The anatomy of a DQG certificate for PS₂⁺ with P–S1 at 2.2 Å, (12e, 10o)

The model geometry is linear, with these bond lengths in Å: each P–S 1.85. From there P–S1 is set to 2.2 Å, the pieces moving rigidly. H is the Coulomb Hamiltonian of 12 electrons in the 10 natural orbitals of a ¹A₁ CASSCF/cc-pVDZ solution, with 17 inner orbitals (11 a₁, 3 b₁, 3 b₂) kept full. This finite model is defined by its integrals in double precision, and its lower bounds say nothing about the continuum.

Orbitals (C2v labels; main atomic weights):
1 (a₁): σ(P–S2); P 3s 45%, S2 3p 36%
2 (b₁), 3 (b₂): π(P–S2); S2 3p 51%, P 3p 42%
4 (a₁): σ(P–S); S1 3p 34%, P 3p 33%, S2 3p 17%
5 (b₁), 6 (b₂): mixed π; S1 3p 75%, S2 3p 20%
7 (b₁), 8 (b₂): π*(P–S); P 3p 54%, S2 3p 27%
9 (a₁): σ*(P–S); S1 3p 50%, P 3s 25%
10 (a₁): σ*(P–S); P 3p 41%, S2 3p 25%, non-valence 11%

The determinant Φ with occupations |2222220000⟩ lies at −1135.4215 hartree. E is H's lowest singlet eigenvalue, in millihartree (mEh) from there, and −E will be called the correlation energy. Which spin and symmetry blocks of the D, Q and G conditions carry the lower bound, and which squares hold its slack?

Energy bounds are rounded outwards (lower ones down, upper ones up). The gaps and percentages that follow come from the printed numbers, except the channels' shares in Φ and Ψ, which are rounded to add up to 100%.

⟨H⟩ is linear in the one- and two-electron density matrices (the moments), so its minimum under conditions that every state obeys is a lower bound, here certified in interval arithmetic. The minimizing moments are called the optimum. With annihilators a, occupations n = a†a and their total N, ⟨B†B⟩ ≥ 0 for any linear combination B of monomials aa (D), a†a† (Q) or a†a (G). For aaa (T1) or a†aa (T2), the three-electron terms cancel in ⟨B†B + BB†⟩ ≥ 0. T2′ is ⟨B†B + CC†⟩ ≥ 0, where C is of type a†aa and B adds single annihilators to it. The moments are spin-invariant, and obey the sum rules ⟨X(N − 12)⟩ = ⟨XS_z⟩ = 0 for X = 1 or a†a. So the 12 electrons form 21 singlet and 45 triplet pairs, and the 8 holes 10 and 18. The singlet operators are P(p,q) = (a_p↑a_q↓ + a_q↑a_p↓)/√2, P(p,p) = a_p↑a_p↓ and C(p,q) = (a†_p↑a_q↑ + a†_p↓a_q↓)/√2, and the triplets are represented by R(p,q) = a_p↑a_q↑ and M(p,q) = a†_p↑a_q↓. Each condition thus splits into a singlet and a triplet channel, which are matrices with a row for each operator.

Full CI (3,588 ¹A₁ functions) gives a state Ψ with the leading weights |2222220000⟩ 0.837, |2222111100⟩ 0.021, |2221121010⟩ 0.016, |2221210110⟩ 0.016, |2112221100⟩ 0.011, |2222200200⟩ 0.0096 and occupations 1.971, 1.950, 1.950, 1.926, 1.921, 1.921, 0.126, 0.126, 0.087, 0.021. Ψ proves E ≤ −152.58 and is numerically exact, so a lower bound's gap to that is its own slack. DQG gives E ≥ −181.7 in 0.4 s, a gap of 29.12 mEh, or 19% of the correlation energy.

The multipliers found write H − L = Σ w B†B, with L the bound and w ≥ 0 in mEh, up to the sum rules and the spin average. So in Φ the squares add up to −L = 181.7 mEh. These are the largest, with the leading terms of each normalized B (all such details are uncertified).
block | terms of B that annihilate Φ | its other terms | w | ⟨B†B⟩ in Φ | product
G singlet A₁ | 0.41 C(4,9) − 0.35 C(9,10) + 0.29 C(5,7) + … | −0.19 C(5,5) − 0.19 C(6,6) + 0.17 C(1,1) + 0.16 C(2,2) + 0.16 C(3,3) + … | 1106 | 0.059 | 65.3
G singlet A₁ | 0.48 C(4,10) + 0.40 C(1,9) + 0.38 C(2,7) + … | 0.16 C(7,2) − 0.16 C(8,3) − 0.12 C(5,5) − 0.12 C(6,6) + 0.11 C(10,4) + … | 735 | 0.084 | 61.7
Q singlet A₁ | 0.73 P†(1,1) + 0.36 P†(4,4) + 0.29 P†(1,4) + … | 0.13 P†(7,7) + 0.13 P†(8,8) + 0.09 P†(10,10) + 0.09 P†(9,9) + … | 241 | 0.050 | 12.1
D singlet A₁ | 0.81 P(10,10) − 0.26 P(9,10) + 0.26 P(7,7) + … | 0.10 P(1,1) + 0.09 P(4,4) + 0.07 P(2,2) + 0.07 P(3,3) + 0.05 P(5,5) + … | 133 | 0.032 | 4.26
That is 79% of the sum.

In Ψ they add up to the gap, and the bound would be exact if every B annihilated Ψ. These are the largest there.
block | terms of B that annihilate Φ | its other terms | w | ⟨B†B⟩ in Ψ | product
G singlet A₁ | 0.41 C(4,9) − 0.35 C(9,10) + 0.29 C(5,7) + … | −0.19 C(5,5) − 0.19 C(6,6) + 0.17 C(1,1) + 0.16 C(2,2) + 0.16 C(3,3) + … | 1106 | 0.0028 | 3.10
G singlet A₁ | 0.48 C(4,10) + 0.40 C(1,9) + 0.38 C(2,7) + … | 0.16 C(7,2) − 0.16 C(8,3) − 0.12 C(5,5) − 0.12 C(6,6) + 0.11 C(10,4) + … | 735 | 0.0030 | 2.21
Q singlet A₁ | 0.73 P†(1,1) + 0.36 P†(4,4) + 0.29 P†(1,4) + … | 0.13 P†(7,7) + 0.13 P†(8,8) + 0.09 P†(10,10) + 0.09 P†(9,9) + … | 241 | 0.0085 | 2.05
G singlet A₁ | 0.83 C(1,10) + 0.30 C(4,10) + 0.24 C(1,4) + … | 0.09 C(4,4) + 0.08 C(7,5) + 0.08 C(8,6) + 0.07 C(10,1) − 0.05 C(1,1) + … | 179 | 0.0074 | 1.32
That is 30% of the sum.

Each channel's share of those two sums, over all its squares before rounding, and the bound without it:
channel | rows | in Φ | in Ψ | E ≥ without it | factor on the gap
D singlet | 55 | 3% | 5% | −185.0 | ×1.11
D triplet | 45 | < 1% | 1% | −181.8 | ×1.00
Q singlet | 55 | 15% | 16% | −202.1 | ×1.70
Q triplet | 45 | 1% | 16% | −189.4 | ×1.26
G singlet | 100 | 76% | 45% | −1254 | ×37.8
G triplet | 100 | 5% | 17% | −188.9 | ×1.25

Without the G singlet, the optimum violates G, for example on orbitals 2, 3 [π(P–S2)], 5, 6 [mixed π] and 9, 10 [σ*(P–S)]. Take B₁ = a†₁₀↑a₉↑, B₂ = a†₂↑a₅↑ and B₃ = a†₃↓a₆↓.
rounded mean of | Ψ | optimum
B₁†B₁ = n₉↑(1−n₁₀↑) = n₉↑ − n₉↑n₁₀↑ | 0.043 | 0.333
B₂†B₂ = (1−n₂↑)n₅↑ = n₅↑ − n₂↑n₅↑ | 0.025 | 0.095
B₃†B₃ = (1−n₃↓)n₆↓ = n₆↓ − n₃↓n₆↓ | 0.025 | 0.095
B₁†B₂ = a†₉↑a₁₀↑a†₂↑a₅↑ = a†₂↑a†₉↑a₁₀↑a₅↑ | −0.002 | −0.165
B₁†B₃ = a†₉↑a₁₀↑a†₃↓a₆↓ = a†₃↓a†₉↑a₁₀↑a₆↓ | 0.003 | 0.169
B₂†B₃ = a†₅↑a₂↑a†₃↓a₆↓ = −a†₃↓a†₅↑a₆↓a₂↑ | −0.001 | 0.086
For B = B₁ + B₂ − B₃, the last column gives ⟨B†B⟩ = 0.333 + 0.095 + 0.095 − 2×0.165 − 2×0.169 − 2×0.086 = −0.317, against 0.085 in Ψ.

Without the Q singlet, the optimum violates Q, for example on orbitals 4 [σ(P–S)], 5 [mixed π] and 9 [σ*(P–S)]. Take B₁ = a†₉↑a†₉↓, B₂ = a†₅↑a†₅↓ and B₃ = a†₄↑a†₄↓.
rounded mean of | Ψ | optimum
B₁†B₁ = (1−n₉↑)(1−n₉↓) = 1 − n₉↑ − n₉↓ + n₉↑n₉↓ | 0.929 | 0.896
B₂†B₂ = (1−n₅↑)(1−n₅↓) = 1 − n₅↑ − n₅↓ + n₅↑n₅↓ | 0.015 | 0.010
B₃†B₃ = (1−n₄↑)(1−n₄↓) = 1 − n₄↑ − n₄↓ + n₄↑n₄↓ | 0.012 | 0.008
B₁†B₂ = a₉↓a₉↑a†₅↑a†₅↓ = a†₅↑a†₅↓a₉↓a₉↑ | −0.036 | −0.110
B₁†B₃ = a₉↓a₉↑a†₄↑a†₄↓ = a†₄↑a†₄↓a₉↓a₉↑ | −0.087 | −0.131
B₂†B₃ = a₅↓a₅↑a†₄↑a†₄↓ = a†₄↑a†₄↓a₅↓a₅↑ | 0.005 | −0.017
For B = B₁ + 3B₂ + 3B₃, the last column gives ⟨B†B⟩ = 0.896 + 9×0.010 + 9×0.008 − 6×0.110 − 6×0.131 − 18×0.017 = −0.694, against 0.524 in Ψ.

Without the Q triplet, the optimum violates Q, for example on orbitals 5, 6 [mixed π]. For B = a†₅↑a†₆↑, B†B = (1−n₅↑)(1−n₆↑) = 1 − n₅↑ − n₆↑ + n₅↑n₆↑ has the mean 0.008 in Ψ, but −0.019 in that optimum.

Without the G triplet, the optimum violates G, for example on orbitals 5 [mixed π] and 7 [π*(P–S)]. Take B₁ = a†₅↑a₅↓ and B₂ = a†₇↑a₇↓.
rounded mean of | Ψ | optimum
B₁†B₁ = (1−n₅↑)n₅↓ = n₅↓ − n₅↑n₅↓ | 0.0243 | 0.0200
B₂†B₂ = (1−n₇↑)n₇↓ = n₇↓ − n₇↑n₇↓ | 0.0345 | 0.0191
B₁†B₂ = a†₅↓a₅↑a†₇↑a₇↓ = a†₅↓a†₇↑a₇↓a₅↑ | −0.0212 | −0.0229
In the last column the cross term's size exceeds the Cauchy–Schwarz limit √(0.0200×0.0191) = 0.0195. For B = B₁ + B₂, ⟨B†B⟩ = 0.0200 + 0.0191 − 2×0.0229 = −0.0067, against 0.0164 in Ψ.

Without the D singlet, the optimum violates D, for example on orbitals 1 [σ(P–S2)], 4 [σ(P–S)] and 10 [σ*(P–S)]. Take B₁ = a₁↓a₁↑, B₂ = a₄↓a₄↑ and B₃ = a₁₀↓a₁₀↑.
rounded mean of | Ψ | optimum
B₁†B₁ = n₁↑n₁↓ | 0.975 | 0.973
B₂†B₂ = n₄↑n₄↓ | 0.938 | 0.947
B₃†B₃ = n₁₀↑n₁₀↓ | 0.002 | 0.007
B₁†B₂ = a†₁↑a†₁↓a₄↓a₄↑ | 0.004 | 0.013
B₁†B₃ = a†₁↑a†₁↓a₁₀↓a₁₀↑ | −0.029 | −0.078
B₂†B₃ = a†₄↑a†₄↓a₁₀↓a₁₀↑ | −0.031 | −0.073
For B = B₁ + B₂ + 10B₃, the last column gives ⟨B†B⟩ = 0.973 + 0.947 + 100×0.007 + 2×0.013 − 20×0.078 − 20×0.073 = −0.374, against 0.921 in Ψ.

Dropping a single symmetry block of G gives these lower bounds, and factors on the gap.
symmetry | rows | singlet | triplet
A₁ | 34 | −1253 (×37.8) | −187.8 (×1.21)
A₂ | 18 | −184.1 (×1.08) | −181.7 (×1.00)
B₁ | 24 | −189.0 (×1.25) | −182.2 (×1.02)
B₂ | 24 | −189.0 (×1.25) | −182.2 (×1.02)

Adding three-index channels to DQG, one at a time:
added | rows | E ≥ | gap closed | seconds
T1 doublet | 330 | −174.5 | 25% | 0.8
T1 quartet | 120 | −179.4 | 7.9% | 0.4
T2′ doublet | 1010 | −155.21 | 91% | 6.4
T2′ quartet | 450 | −169.71 | 41% | 1.4
all four | 1910 | −155.21 | 91% | 8.7